Binary alloy on the bcc lattice, with V₁, V₃ and Y

The infinite bcc lattice consists of the integer points (x, y, z) with all three coordinates even or all odd, with metric R² = x² + y² + z². Each site has an occupation n = 0 or 1, and H = Σ V nᵢnⱼ + Σ Y nᵢnⱼnₖnₗ, counting each pair once, with couplings labelled by symmetry class. A solute atom has n = 1, and a host atom n = 0. Y acts on every image of the tetrahedron (0,0,0), (2,0,0), (1,−1,1), (1,1,1) (6 per site).

class | R² | example | pairs per site
1 | 3 | (0,0,0) to (1,1,1) | 4
3 | 8 | (0,0,0) to (2,2,0) | 6

Bound the least energy per site E₀ at each concentration θ from 0 to 1, for (V₁, V₃, Y) = (8, 1, −2), (12, 2, −1), (5, −1, −2), (4, 1, −2) and (3, 1, −1).

With spatial averages θ = ⟨n⟩, P = ⟨nᵢnⱼ⟩ and U = ⟨nᵢnⱼnₖnₗ⟩, the energy per site is E = 4V₁P₁ + 6V₃P₃ + 6YU. An inequality that holds in every state of a small cluster can be averaged over all the cluster's symmetry images. That makes it a linear constraint on these moments in any configuration, periodic or not. Below, a, b, c, … are the values on a cluster's sites, in order, and brackets give the classes of their pairs. Coexisting domains of two structures attain the chord between their points (θ, E). Kanamori's method proves a chord to be E₀ by writing E minus the chord as a sum of nonnegative terms.

For (8, 1, −2), E = 32P₁ + 6P₃ − 12U. A search of periodic cells suggests these structures, with moments (θ, P₁, P₃, U):
I: the pure host; (0, 0, 0, 0); E = 0
II: solute atoms only where 2x + z ≡ 0 mod 5 (5-site cell, space group I4/m); (1/5, 0, 0, 0); E = 0
III: solute atoms only where z ≡ 0 mod 3 (3-site cell, C11b order); (1/3, 0, 1/9, 0); E = 2/3
IV: solute atoms only where x ≡ 0 mod 2 (2-site cell, B2 order); (1/2, 0, 1/2, 0); E = 3
V: the pure solute; (1, 1, 1, 1); E = 26

On the tetrahedron a (0,0,0), b (2,0,0), c (1,−1,1), d (1,1,1), add these lines, whose means follow the arrows:
  ac + ad + bc + bd → 4P₁
  −4abcd → −4U
Over 2⁴ states the least sum is 0, so L₁ = P₁ − U ≥ 0.
Chord I–II is exact, as E = 12L₁ + 20P₁ + 6P₃ ≥ 0.
On the centred tetrahedron a (0,0,0), b (2,2,0), c (1,1,1), d (2,0,2), e (0,2,2) [ac, bc, cd, ce in class 1; ab, ad, ae, bd, be, de in 3], the integer N = a+b+c+d+e has ⟨N⟩ = 5θ and ⟨N²⟩ = 5θ + 8P₁ + 12P₃, so (N−1)(N−2) ≥ 0 gives L₂ = 1 − 5θ + 4P₁ + 6P₃ ≥ 0.
Chord II–III is exact, as E − (5θ − 1) = 12L₁ + L₂ + 16P₁ ≥ 0.
On a (1,1,−1), b (0,0,0), c (2,0,0), d (0,2,0), e (1,1,1), add:
  b − 2(a + c + d + e) → −7θ
  2(ac + ad + ce + de) → 8P₁
  3cd → 3P₃
  2ae − (bc + bd) → 0, in a further class 2, with R² = 4
  −2(abce + abde) → −4U
Over 2⁵ states the least sum is −2, so L₃ = 2 − 7θ + 8P₁ + 3P₃ − 4U ≥ 0.
Chord III–IV is exact, as E − (14θ − 4) = 4L₁ + 2L₃ + 12P₁ ≥ 0.
On (0,0,0), (1,1,1) [in class 1], L₄ = ⟨(1−a)(1−b)⟩ = 1 − 2θ + P₁ ≥ 0.
On the sites of L₃, add:
  −(a + e) − 2(c + d) → −6θ
  ab + ac + ad + be + ce + de → 6P₁
  2cd → 2P₃
  −2(abce + abde) → −4U
Over 2⁵ states the least sum is −2, so L₅ = 1 − 3θ + 3P₁ + P₃ − 2U ≥ 0.
Chord IV–V is exact, as E − (46θ − 20) = 14L₄ + 6L₅ ≥ 0.

The formation energies E − 26θ are −26/5 (II), −8 (III) and −10 (IV). A linear program at fixed θ also bounds E₀, starting from the range that the one-site moment leaves each term alone (Fréchet's inequalities). The table gives its bound at the θ of II, III and IV as larger clusters are admitted, and the worst gap there, relative to the 23/4 by which IV beats a random arrangement with the same θ, which has E = 35/4.

θ | 1/5 | 1/3 | 1/2 | gap
each term alone (Fréchet) | −12/5 | −4 | −6 | 157%
plus L on ≤ 4 sites | 0 | 0 | 0 | 52%
plus L on ≤ 5 sites | 0 | 2/3 | 3 | 0

For (12, 2, −1), E = 48P₁ + 12P₃ − 6U. The candidates are:
I: θ = 0, E = 0
II: θ = 1/5, E = 0
III: θ = 1/3, E = 4/3
IV: θ = 1/2, E = 6
VI: host atoms only where z ≡ 0 mod 3 (3-site cell, C11b order); (2/3, 1/3, 4/9, 1/9); E = 62/3
V: θ = 1, E = 54

Chord I–II is exact, as E = 6L₁ + 42P₁ + 12P₃ ≥ 0.
Chord II–III is exact, as E − (10θ − 2) = 6L₁ + 2L₂ + 34P₁ ≥ 0.
Chord III–IV is exact, as E − (28θ − 8) = 4L₃ + 16P₁ + 10U ≥ 0.
On the sites of L₃, add:
  −2(c + d) − 3(a + e) → −10θ
  ab + ac + ad + be + ce + de → 6P₁
  2cd → 2P₃
  2ae − (bc + bd) → 0, in class 2
  −(abce + abde) → −2U
Over 2⁵ states the least sum is −4, so L₆ = 2 − 5θ + 3P₁ + P₃ − U ≥ 0.
On the sites of L₃, add:
  2b − 5(a + e) − 6(c + d) → −20θ
  3(ac + ad + ce + de) − (ab + be) → 10P₁
  4cd → 4P₃
  2ae − (bc + bd) → 0, in class 2
  abce + abde → 2U
Over 2⁵ states the least sum is −8, so L₇ = 4 − 10θ + 5P₁ + 2P₃ + U ≥ 0.
Chord IV–VI is exact, as E − (88θ − 38) = 14L₄ + 8L₆ + 2L₇ ≥ 0.
On a (1,1,−1), b (0,0,0), c (2,0,0), d (0,2,0), e (1,−1,1), f (−1,1,1), g (1,1,1), k (0,0,2), add:
  −4(b + g) − 6(a + c + d + e + f + k) → −44θ
  2(ab + be + bf + bg + cg + dg + gk) + ac + ad + ce + df + ek + fk → 20P₁
  2(ae + af + cd + ck + dk + ef) → 12P₃
  −(abcg + abdg + bceg + bdfg + begk + bfgk) → −6U
Over 2⁸ states the least sum is −18, so L₈ = 9 − 22θ + 10P₁ + 6P₃ − 3U ≥ 0.
Chord VI–V is exact, as E − (100θ − 46) = 28L₄ + 2L₈ ≥ 0.
The formation energies E − 54θ are −54/5 (II), −50/3 (III), −21 (IV) and −46/3 (VI).

For (5, −1, −2), E = 20P₁ − 6P₃ − 12U. The candidates are:
I: θ = 0, E = 0
IV: θ = 1/2, E = −3
V: θ = 1, E = 2

On (0,0,0), (2,2,0) [in class 3], L₉ = ⟨b(1−a)⟩ = θ − P₃ ≥ 0.
Chord I–IV is exact, as E + 6θ = 12L₁ + 6L₉ + 8P₁ ≥ 0.
Chord IV–V is exact, as E − (10θ − 8) = 12L₁ + 8L₄ + 6L₉ ≥ 0.

For (4, 1, −2), E = 16P₁ + 6P₃ − 12U. The candidates are:
I: θ = 0, E = 0
II: θ = 1/5, E = 0
III: θ = 1/3, E = 2/3
V: θ = 1, E = 10

Chord I–II is exact, as E = 12L₁ + 4P₁ + 6P₃ ≥ 0.
Chord II–III is exact, as E − (5θ − 1) = 12L₁ + L₂ ≥ 0.
On the octahedron a (1,1,−1), b (0,0,0), c (2,0,0), d (0,2,0), e (2,2,0), f (1,1,1), add:
  −3(b + c + d + e) − 8(a + f) → −28θ
  4(ab + ac + ad + ae + bf + cf + df + ef) → 32P₁
  6(be + cd) → 12P₃
  8af − 2(bc + bd + ce + de) → 0, in class 2
  −6(abcf + abdf + acef + adef) → −24U
Over 2⁶ states the least sum is −8, so L₁₀ = 2 − 7θ + 8P₁ + 3P₃ − 6U ≥ 0.
Chord III–V is exact, as E − (14θ − 4) = 2L₁₀ ≥ 0.
The formation energies E − 10θ are −2 (II) and −8/3 (III).

For (3, 1, −1), E = 12P₁ + 6P₃ − 6U. The candidates are:
I: θ = 0, E = 0
II: θ = 1/5, E = 0
III: θ = 1/3, E = 2/3
VII: host atoms only at (0,0,0), (0,2,0), (0,0,2), (0,2,2), with periods (2,0,0), (1,3,3), (1,3,−3) (9-site cell, space group I4/mmm); (5/9, 2/9, 8/27, 1/9); E = 34/9
V: θ = 1, E = 12

Chord I–II is exact, as E = 6L₁ + 6P₁ + 6P₃ ≥ 0.
Chord II–III is exact, as E − (5θ − 1) = 6L₁ + L₂ + 2P₁ ≥ 0.
On the sites of L₈, add:
  −(b + g) − 2(a + c + d + e + f + k) → −14θ
  ab + ac + ad + be + bf + ce + cg + df + dg + ek + fk + gk → 12P₁
  ae + af + cd + ck + dk + ef → 6P₃
  −(abcg + abdg + bceg + bdfg + begk + bfgk) → −6U
Over 2⁸ states the least sum is −4, so L₁₁ = 2 − 7θ + 6P₁ + 3P₃ − 3U ≥ 0.
Chord III–VII is exact, as E − (14θ − 4) = 2L₁₁ ≥ 0.
On the sites of L₈, add:
  −2(b + g) − 3(a + c + d + e + f + k) → −22θ
  2bg + ab + ac + ad + be + bf + ce + cg + df + dg + ek + fk + gk → 14P₁
  ae + af + cd + ck + dk + ef → 6P₃
  −(abcg + abdg + bceg + bdfg + begk + bfgk) → −6U
Over 2⁸ states the least sum is −8, so L₁₂ = 4 − 11θ + 7P₁ + 3P₃ − 3U ≥ 0.
On a (1,1,−1), b (0,0,0), c (2,0,0), d (0,2,0), e (2,2,0), f (1,−1,1), g (−1,1,1), k (1,1,1), l (3,1,1), m (1,3,1), o (0,0,2), p (2,0,2), r (0,2,2), s (2,2,2), t (1,1,3), add:
  −8(b + c + d + e + o + p + r + s) − 10(a + f + g + k + l + m + t) → −134θ
  5(bk + ck + dk + ek + ko + kp + kr + ks) + 2(ab + ac + ad + ae + bf + bg + cf + cl + dg + dm + el + em + fo + fp + go + gr + lp + ls + mr + ms + ot + pt + rt + st) → 88P₁
  2(af + ag + al + am + be + bp + br + cd + co + cs + do + ds + ep + er + fg + fl + ft + gm + gt + lm + lt + mt + os + pr) → 48P₃
  −2(abck + abdk + acek + adek + bcfk + bdgk + bfko + bgko + cekl + cfkp + cklp + dekm + dgkr + dkmr + ekls + ekms + fkop + gkor + klps + kmrs + kopt + kort + kpst + krst) → −48U
Over 2¹⁵ states the least sum is −46, so L₁₃ = 23 − 67θ + 44P₁ + 24P₃ − 24U ≥ 0.
Chord VII–V is exact, as E − ((37/2)θ − 13/2) = (2/3)L₁₂ + (1/6)L₁₃ ≥ 0.
The formation energies E − 12θ are −12/5 (II), −10/3 (III) and −26/9 (VII).

The searches whose results were kept took 3 s.